The order of the low levels of LiHeH⁴⁺ (triangle with sides R and 3R/2 at 120°, R = 1.25 bohr)

Two electrons move in the continuum around fixed nuclei: H is a distance R from Li and He is 3R/2 from it, at an angle of 120°, where R = 1.25. In atomic units Ĥ = h₁ + h₂ + 1/r₁₂, with h = −∇²/2 − 1/r_H − 3/r_Li − 2/r_He. Energies omit the nuclear repulsion, 3/1.25 + 6/1.875 + 2/2.724 ≈ 6.334. The point group is Cs, with H at (1.46, 0, 0), Li at (0.30, −0.46, 0) and He at (−1.18, 0.70, 0). Levels are numbered 1¹A′, 2¹A′, … in each sector. How much of their order can be proved?

Bounds are rounded outwards (lower ones down, upper ones up). Gaps come from the printed numbers.

The states of h below −1.15 are counted by the eigenvalues above 1 of its Birman–Schwinger kernel. Expanding that in 1518 Sturmians, with a bound on the rest, shows that eigenvalue number 19 is at most 0.98, so there are only 18: 13×a′ + 5×a″. Gaussian orbitals |i⟩ approximate those, and 6×a′ + 2×a″ more allow for correlation. Bounds on their residuals prove h ≥ Σ eᵢ|i⟩⟨i| − 1.15(1 − P), where P projects on all 26. These are the main ones used below, with their radius about the centre of charge, their mean inverse distance from each kind of centre (which shows where they sit) and their e:

orbital | √⟨r²⟩ | ⟨1/r_H⟩ | ⟨1/r_Li⟩ | ⟨1/r_He⟩ | e
1a′ | 0.785 | 0.82 | 2.98 | 0.54 | −6.382
2a′ | 1.44 | 0.41 | 0.64 | 1.95 | −4.011
3a′ | 1.55 | 1.36 | 0.95 | 0.44 | −3.093
1a″ | 1.52 | 0.61 | 0.87 | 0.53 | −2.685
4a′ | 1.7 | 0.68 | 0.86 | 0.62 | −2.544
5a′ | 1.8 | 0.47 | 0.87 | 0.75 | −2.346

Without repulsion a configuration has its bare energy, the sum of its e. A state with an electron outside P is only known to lie above −6.382 − 1.15 = −7.532, a ceiling on every bound from these orbitals. Bazley's projection restores part of the repulsion: by Cauchy–Schwarz, 1/r₁₂ is at least the operator that is (Q r₁₂ Q)⁻¹ on a set Q of configurations and 0 elsewhere, so that replacement lowers every level. Here Q holds all 676 products, and the true Ĥ in the same space gives upper bounds (12 s). Each gap is relative to the level's distance below the one-electron ion at −6.379.

level | leading configuration (uncertified) | its bare energy | lower | upper | gap
1¹A′ | (1a′)² 96% | −6.382 − 6.382 = −12.764 | −11.199 | −11.045 | 3.3%
1³A′ | 1a′ 2a′ 99% | −6.382 − 4.011 = −10.393 | −9.830 | −9.812 | 0.52%
2¹A′ | 1a′ 2a′ 96% | −6.382 − 4.011 = −10.393 | −9.785 | −9.751 | 1.0%
2³A′ | 1a′ 3a′ 98% | −6.382 − 3.093 = −9.475 | −8.746 | −8.719 | 1.2%
3¹A′ | 1a′ 3a′ 94% | −6.382 − 3.093 = −9.475 | −8.634 | −8.570 | 2.9%
1³A″ | 1a′ 1a″ 95% | −6.382 − 2.685 = −9.067 | −8.369 | −8.346 | 1.2%
1¹A″ | 1a′ 1a″ 90% | −6.382 − 2.685 = −9.067 | −8.310 | −8.269 | 2.2%
3³A′ | 1a′ 4a′ 92% | −6.382 − 2.544 = −8.926 | −8.242 | −8.219 | 1.3%
4¹A′ | 1a′ 4a′ 86% | −6.382 − 2.544 = −8.926 | −8.181 | −8.138 | 2.4%
4³A′ | 1a′ 5a′ 93% | −6.382 − 2.346 = −8.728 | −8.107 | −8.086 | 1.2%
5¹A′ | 1a′ 5a′ 84% | −6.382 − 2.346 = −8.728 | −8.028 | −7.978 | 3.1%

The same calculation puts every other level at −7.851 or above, so exactly 6·1 + 5·3 = 21 states lie lower, counting each level's spin and spatial degeneracy. The proved order is 1¹A′ < 1³A′ < 2¹A′ < 2³A′ < 3¹A′ < 1³A″ < 1¹A″ < 3³A′ < 4¹A′ < 4³A′ < 5¹A′.

Separate Temple–Lehmann bounds with correlated Gaussians narrow 1¹A′ to [−11.0580335, −11.0579887], 1³A′ to [−9.8136306, −9.8135414], 2¹A′ to [−9.75551, −9.75511] and 1³A″ to [−8.351215, −8.350267].

Where one configuration makes up at least half of both a triplet and a singlet of the same symmetry, the best of these enclosures test Hund's rule. The means are those of the pure configuration in each spin:

configuration | levels | ⟨r₁₂⟩ | ⟨1/r₁₂⟩ | singlet − triplet | lower level
1a′ 2a′ | 1³A′, 2¹A′ | 1.89, 1.84 | 0.587, 0.652 | [0.0580314, 0.0585206] | triplet
1a′ 3a′ | 2³A′, 3¹A′ | 1.50, 1.37 | 0.779, 0.971 | [0.085, 0.176] | triplet
1a′ 1a″ | 1³A″, 1¹A″ | 1.55, 1.44 | 0.765, 0.905 | [0.040267, 0.082215] | triplet
1a′ 4a′ | 3³A′, 4¹A′ | 1.61, 1.51 | 0.750, 0.891 | [0.038, 0.104] | triplet
1a′ 5a′ | 4³A′, 5¹A′ | 1.79, 1.74 | 0.664, 0.821 | [0.058, 0.129] | triplet